Ground-state bootstrap of three planar rotors with ferromagnetic coupling

The angles φⱼ have period 2π, and nⱼ = −i ∂/∂φⱼ has no cut-off. H = 0.5n₁² + n₂² + 2n₃² + V, with
  V = −6 cos(φ₁ − φ₂) − 6 cos(φ₂ − φ₃) + 2 cos 3φ₁ − 4 cos 3φ₃.
Bound the ground energy E₀ on both sides.

Bounds are rounded outwards (lower ones down, upper ones up). Gaps and growth factors come from the printed numbers.

The ground state is invariant under (φ₁, φ₂, φ₃) → (−φ₁, −φ₂, −φ₃). For an angle θ, write i[H, θ] = 2κm with [θ, m] = i, and V′ = i[m, V]. The stationarity of m sin tθ is the recursion 2κt⟨m cos tθ m⟩ = ⟨V′ sin tθ⟩ − ½κt³⟨cos tθ⟩. For instance, at t = 1:
  θ = 3φ₁: κ = 4.5, m = (1/3)n₁, V′ = 2 sin(φ₁ − φ₂) − 2 sin 3φ₁
    ⟨m cos θ m⟩ = (−4 − 9⟨cos 3φ₁⟩ + 4⟨cos(2φ₁ + φ₂)⟩ − 4⟨cos(4φ₁ − φ₂)⟩ + 4⟨cos 6φ₁⟩)/36
  θ = φ₁ − φ₂: κ = 1.5, m = (n₁ − 2n₂)/3, V′ = 6 sin(φ₁ − φ₂) − 4 sin(φ₂ − φ₃) − 2 sin 3φ₁
    ⟨m cos θ m⟩ = (12 + 8⟨cos(φ₁ − φ₃)⟩ − 3⟨cos(φ₁ − φ₂)⟩ − 4⟨cos(2φ₁ + φ₂)⟩ − 12⟨cos(2φ₁ − 2φ₂)⟩ − 8⟨cos(φ₁ − 2φ₂ + φ₃)⟩ + 4⟨cos(4φ₁ − φ₂)⟩)/12
  θ = φ₂ − φ₃: κ = 3, m = (n₂ − 2n₃)/3, V′ = −2 sin(φ₁ − φ₂) + 6 sin(φ₂ − φ₃) − 8 sin 3φ₃
    ⟨m cos θ m⟩ = (6 + 2⟨cos(φ₁ − φ₃)⟩ − 3⟨cos(φ₂ − φ₃)⟩ + 8⟨cos(φ₂ + 2φ₃)⟩ − 2⟨cos(φ₁ − 2φ₂ + φ₃)⟩ − 6⟨cos(2φ₂ − 2φ₃)⟩ − 8⟨cos(φ₂ − 4φ₃)⟩)/12

For a real periodic F, H is the local energy ε = (H exp F)/exp F plus a positive form in the operators ∂ⱼ − ∂ⱼF. Take
  F = cos(φ₁ − φ₂) + 0.6 cos(φ₂ − φ₃) − 0.3 cos 3φ₁ + 0.2 cos 3φ₃
  ∂₁F = −sin(φ₁ − φ₂) + 0.9 sin 3φ₁
  ∂₂F = sin(φ₁ − φ₂) − 0.6 sin(φ₂ − φ₃)
  ∂₃F = 0.6 sin(φ₂ − φ₃) − 0.6 sin 3φ₃
  ε = −1.8525 − 0.6 cos(φ₁ − φ₃) − 4.5 cos(φ₁ − φ₂) − 4.2 cos(φ₂ − φ₃) + 0.65 cos 3φ₁ + 0.45 cos(2φ₁ + φ₂) − 0.72 cos(φ₂ + 2φ₃) − 0.4 cos 3φ₃ + 0.75 cos(2φ₁ − 2φ₂) + 0.6 cos(φ₁ − 2φ₂ + φ₃) + 0.54 cos(2φ₂ − 2φ₃) − 0.45 cos(4φ₁ − φ₂) + 0.72 cos(φ₂ − 4φ₃) + 0.2025 cos 6φ₁ + 0.36 cos 6φ₃
A sum of squares proves ε ≥ −10.2, so E₀ ≥ −10.2.

At level L, an operator O combines products of up to L of V's exponentials, and of up to L − 1 with one nⱼ. Every state has ⟨O†O⟩ ≥ 0, and the ground state is stationary and has ⟨O†[H, O]⟩ ≥ 0 too. The least and greatest ⟨H⟩ that they allow bound E₀, by exactly checked semidefinite duals. The gap is from the lower bound to the best trial energy, relative to the energy gained from V, −E₀ ≈ 8.21.

L | operators | lower, from ⟨O†O⟩ alone | lower | upper | gap | seconds
1 | 12 | −10.11 | −9.46 | none | 0.15 | 0.1
2 | 68 | −8.32 | −8.249 | −1.04 | 0.0054 | 14

Trial states give E₀ ≤ −7.42 (a product state) and E₀ ≤ −8.205 (all |nⱼ| ≤ 13). With constraints left out at level 2:

restriction | lower | distance from the best trial energy grows by
no exponential multiplies an nⱼ | −8.43 | ×5.1
only multiples of one term's angle | −8.69 | ×11
⟨O†[H, O]⟩ ≥ 0 only at level 1, stationarity kept | −8.296 | ×2.1

The constraints bound other means too. The last two columns are uncertified.

mean of | certified at level 2, with ⟨H⟩ ≤ the trial energy | an optimum of ⟨O†O⟩ ≥ 0 at level 1 | product state
cos(φ₁ − φ₂) | [0.806, 0.825] | 0.85 | 0.79
cos(φ₂ − φ₃) | [0.725, 0.757] | 0.80 | 0.69
cos 3φ₁ | [−0.48, −0.32] | −0.57 | −0.49
cos 3φ₃ | [0.200, 0.286] | 0.45 | 0.26

The harmonic approximation min V + ½Σω, with min V ≈ −16.702 and ω ≈ 3.65, 5.37, 12.83, gives −5.777, which is provably too high.